How densely can bosons fill a Landau level with some angular momenta forbidden?

Bosons with three flavours occupy one Landau level of the infinite plane, with magnetic length 1, and m is a pair's relative angular momentum. We bound the greatest filling ν, in particles per flux quantum, at which (a) no pair has m = 0 or 1; (b) no pair has m = 0, 1 or 4; (c) no pair has m = 0, 1, 3 or 4.

Ceilings on ν are rounded up, and ratios come from the printed numbers.

The guiding centres Rⱼ have a structure factor s = ⟨|Σⱼ exp(ik·Rⱼ)|²⟩/N ≥ 0, averaged over angles and without the mean density's peak. Write x = k² and [f] = ∫s f exp(−x/2) dx. A particle has on average aₘ = 2ν − 2(−1)ᵐ + [Lₘ] ≥ 0 partners of relative angular momentum m, with Laguerre's Lₘ(x). Swapping a pair's flavours gives (−1)ᵐ, so the SU(3) generators' structure factor, also nonnegative, has moments [Lₘ]′ = 16/3 + (2/3)aₘ for even m and −16/3 − (4/3)aₘ for odd m. A nonnegative function has a nonnegative moment, and adding amplitudes until only ν is left caps ν. Interval arithmetic proves each inequality for all x ≥ 0.

(a) a₀ = a₁ = 0. Laughlin's Π(zᵢ − zⱼ)², in one flavour, reaches ν = 1/2.
W = 0.86L₀ + 0.15L₁ − 0.02L₃ = 0.99 − 0.09x − 0.06x²/2 + 0.02x³/6 ≥ 0

x | 0.5 | 1 | 2 | 4.8 | 7.4 | 10 | 15
W | 0.938 | 0.873 | 0.717 | 0.235 | 0.032 | 0.423 | 4.140

So 0 ≤ [W] + 0.02a₃ = 1.46 − 1.98ν, and ν ≤ 0.7374.

(b) a₀ = a₁ = a₄ = 0. Halperin's state, with powers 6 (like) and 5 (unlike), reaches ν = 3/16.
W = 0.86L₀ + 0.15L₁ − 0.02L₃ = 0.99 − 0.09x − 0.06x²/2 + 0.02x³/6 ≥ 0

x | 0.5 | 1 | 2 | 4 | 6.9 | 7.4 | 10 | 15
W | 0.938 | 0.873 | 0.717 | 0.363 | 0.036 | 0.032 | 0.423 | 4.140

So 0 ≤ [W] + 0.02a₃ = 1.46 − 1.98ν, and ν ≤ 0.7374.

(c) a₀ = a₁ = a₃ = a₄ = 0. Halperin's state, with powers 6 (like) and 5 (unlike), reaches ν = 3/16.
W = 0.86L₀ + 0.15L₁ − 0.02L₃ = 0.99 − 0.09x − 0.06x²/2 + 0.02x³/6 ≥ 0

x | 0.5 | 1 | 2 | 4 | 6.9 | 7.4 | 10 | 15
W | 0.938 | 0.873 | 0.717 | 0.363 | 0.036 | 0.032 | 0.423 | 4.140

So 0 ≤ [W] = 1.46 − 1.98ν, and ν ≤ 0.7374.

Optimized ceilings on ν follow, first from the pair constraints up to a given m, and last with one group of them left out.

Constraints | (a) | (b) | (c) | Time
m ≤ 1 | 1.0001 | – | – | <0.01 s
m ≤ 3 | 0.7288 | – | – | 0.03 s
m ≤ 4 | – | 0.7288 | 0.7288 | 0.03 s
m ≤ 5 | 0.6961 | 0.6961 | 0.6961 | 0.04 s
m ≤ 7 | 0.6948 | 0.6948 | 0.6948 | 0.06 s
m ≤ 11 | 0.6935 | 0.6935 | 0.6935 | 0.07 s
m ≤ 15 | 0.6923 | 0.6923 | 0.6923 | 0.1 s
m ≤ 19 | 0.6922 | 0.6922 | 0.6922 | 0.2 s
m ≤ 19 without aₘ ≥ 0 | 0.7787 | 0.7783 | 0.7124 | –
m ≤ 19 without the flavour channel | 0.6922 | 0.6922 | 0.6922 | –

So the greatest filling lies (a) between 1/2 and 0.6922, a ratio of 1.38; (b) between 3/16 and 0.6922, a ratio of 3.69; (c) between 3/16 and 0.6922, a ratio of 3.69. With pair constraints alone, the relaxations' optima begin with these uncertified amplitudes, where 0 means under 0.0005:

m | 0 | 1 | 2 | 3 | 4 | 5 | 6 | 7 | 8 | 9
(a) aₘ | 0 | 0 | 5.52 | 0 | 0 | 0 | 0 | 5.12 | 4.58 | 0
(b) aₘ | 0 | 0 | 5.52 | 0 | 0 | 0 | 0 | 5.12 | 4.58 | 0
(c) aₘ | 0 | 0 | 5.52 | 0 | 0 | 0 | 0 | 5.12 | 4.58 | 0